Which solvable potential comes closest to a harmonic trap with a soft Coulomb centre?

In the continuum in three dimensions, H = −½∇² + V(r) (ħ = 1, unit mass), with V(r) = r²/2 + 2/√(1 + r²). With n radial nodes, bound the levels (n = 0, ℓ = 1), (n = 0, ℓ = 2), (n = 1, ℓ = 1) and (n = 2, ℓ = 0) by pointwise comparison with solvable potentials. Errors, in brackets, are relative to the kinetic energy.

Bounds are rounded outwards (lower ones down, upper ones up). Errors and the gap come from the printed numbers.

Let U be V plus the centrifugal term. If U − W ≥ c everywhere, min–max puts each level above c plus W's level, and U − W ≤ c puts it below. Each c is proved in interval arithmetic, for rounded parameters. Only some of the forms tried are listed. On each side the last is the best, leaving aside any that barely improves on a simpler one. Errors are measured from the middle of the node count's interval.

For n = 0, ℓ = 1, U = r²/2 + 2/√(1 + r²) + 1/r², and a validated node count gives 3.6184 < E < 3.6185, with a kinetic energy near 1.08.
- The oscillator form, W = ½[s(s − 1)/r² + b²r²], has the level ½[b(4n + 2s + 1)]. With s = 2 and b = 0.862: W = 1/r² + 0.371522r² and U − W ≥ 1.3853, tightest at r ≈ 1.7. Adding ½[0.862·5] ≈ 2.1550 gives E ≥ 3.540 (7.3%).
- From below, the search found no gain from moving s away from 2 in the oscillator form.
- Pseudoharmonic, with s = 2.44 and b = 1: W = 1.7568/r² + 0.5r² and U − W ≤ 0.7764, tightest at r ≈ 1.4. Adding ½[1·5.88] ≈ 2.9400 gives E ≤ 3.717 (9.1%).
- The trigonometric Rosen–Morse form, W = ½[s(s − 1)α²/sin²(αr) − bα cot(αr)], has the level ½[−b²/(2n + 2s)² + α²(n + s)²] inside a wall at π/α. With α = 0.79, s = 2.69 and b = 4.12: W = 1.418610505/sin²(0.79r) − 1.6274 cot(0.79r) and U − W ≤ 1.7206, tightest at r ≈ 1.1 and 2.2. Adding ½[2.1251² − (4.12/5.38)²] ≈ 1.9648 gives E ≤ 3.686 (6.3%).
The gap is 14%. This is how far the two best curves lie from U:
r | 0.68 | 1.1 | 1.6 | 2.2 | 2.7
probability inside r | 2% | 15% | 50% | 87% | 98%
oscillator, below | 0.328 | 0.116 | 0.004 | 0.064 | 0.246
trigonometric Rosen–Morse, above | 0.358 | 0.0005 | 0.035 | 0.00008 | 0.251

For n = 0, ℓ = 2, U = r²/2 + 2/√(1 + r²) + 3/r², and a validated node count gives 4.4836 < E < 4.4837, with a kinetic energy near 1.58.
- Oscillator, with s = 3 and b = 0.901: W = 3/r² + 0.4059005r² and U − W ≥ 1.2704, tightest at r ≈ 2.0. Adding ½[0.901·7] ≈ 3.1535 gives E ≥ 4.423 (3.8%).
- The Morse form, W = ½[α²b²(e^(−2α(r − s)) − 2e^(−α(r − s)))], has the level ½[−α²(b − n − ½)²] if b > n + ½, on the whole line, which only lowers it. With α = 0.49, s = 1.69 and b = 8.15: W = 7.974021125[e^(−0.98(r − 1.69)) − 2e^(−0.49(r − 1.69))] and U − W ≥ 11.4509, tightest at r ≈ 2.3. Adding ½[−(0.49·7.65)²] ≈ −7.0256 gives E ≥ 4.425 (3.7%).
- Oscillator, with s = 3 and b = 1: W = 3/r² + 0.5r² and U − W ≤ 2, tightest at r = 0. Adding ½[1·7] ≈ 3.500 gives E ≤ 5.50 (64%).
- Pseudoharmonic, with s = 3.4 and b = 1: W = 4.08/r² + 0.5r² and U − W ≤ 0.6404, tightest at r ≈ 1.7. Adding ½[1·7.8] ≈ 3.9000 gives E ≤ 4.541 (3.6%).
- Trigonometric Rosen–Morse, with α = 0.66, s = 3.91 and b = 7.53: W = 2.47815018/sin²(0.66r) − 2.4849 cot(0.66r) and U − W ≤ 1.6591, tightest at r ≈ 1.4 and 2.4. Adding ½[2.5806² − (7.53/7.82)²] ≈ 2.8661 gives E ≤ 4.526 (2.7%).

For n = 1, ℓ = 1, U = r²/2 + 2/√(1 + r²) + 1/r², and a validated node count gives 5.491 < E < 5.492, with a kinetic energy near 2.10.
- Morse, with α = 0.46, s = 1.4 and b = 9.79: W = 10.14030578[e^(−0.92(r − 1.4)) − 2e^(−0.46(r − 1.4))] and U − W ≥ 12.559, tightest at r ≈ 0.79 and 2.6. Adding ½[−(0.46·8.29)²] ≈ −7.271 gives E ≥ 5.28 (10%).
- Oscillator, with s = 2 and b = 0.927: W = 1/r² + 0.4296645r² and U − W ≥ 1.168, tightest at r ≈ 2.2. Adding ½[0.927·9] ≈ 4.1715 gives E ≥ 5.33 (7.7%).
- Oscillator, with s = 2 and b = 1: W = 1/r² + 0.5r² and U − W ≤ 2, tightest at r = 0. Adding ½[1·9] ≈ 4.500 gives E ≤ 6.50 (48%).
- Pseudoharmonic, with s = 2.44 and b = 1: W = 1.7568/r² + 0.5r² and U − W ≤ 0.777, tightest at r ≈ 1.4. Adding ½[1·9.88] ≈ 4.940 gives E ≤ 5.72 (11%).
- Trigonometric Rosen–Morse, with α = 0.7, s = 2.82 and b = 6.01: W = 1.257438/sin²(0.7r) − 2.1035 cot(0.7r) and U − W ≤ 2.391, tightest at r ≈ 0.93 and 2.8. Adding ½[2.674² − (6.01/7.64)²] ≈ 3.266 gives E ≤ 5.66 (8.0%).

For n = 2, ℓ = 0, U = r²/2 + 2/√(1 + r²), and a validated node count gives 6.475 < E < 6.476, with a kinetic energy near 2.61.
- Morse, with α = 0.5, s = 0.668 and b = 8.59: W = 9.2235125[e^(−(r − 0.668)) − 2e^(−0.5(r − 0.668))] and U − W ≥ 9.771, tightest at r ≈ 0 and 2.5. Adding ½[−(0.5·6.09)²] ≈ −4.636 gives E ≥ 5.13 (52%).
- Oscillator, with s = 1 and b = 0.942: W = 0.443682r² and U − W ≥ 1.093, tightest at r ≈ 2.4. Adding ½[0.942·11] ≈ 5.181 gives E ≥ 6.27 (7.9%).
- Oscillator, with s = 1 and b = 1: W = 0.5r² and U − W ≤ 2, tightest at r = 0. Adding ½[1·11] ≈ 5.500 gives E ≤ 7.50 (39%).
- Pseudoharmonic, with s = 1.46 and b = 1: W = 0.3358/r² + 0.5r² and U − W ≤ 1.079, tightest at r ≈ 0.98. Adding ½[1·11.92] ≈ 5.960 gives E ≤ 7.04 (22%).
- Trigonometric Rosen–Morse, with α = 0.72, s = 1.9 and b = 5.03: W = 0.443232/sin²(0.72r) − 1.8108 cot(0.72r) and U − W ≤ 3.299, tightest at r ≈ 0.62 and 3.1. Adding ½[2.808² − (5.03/7.8)²] ≈ 3.735 gives E ≤ 7.04 (22%).

By these comparisons, the step from (n = 0, ℓ = 2) up to (n = 1, ℓ = 1) is between 0.80 and 1.24, which proves their order.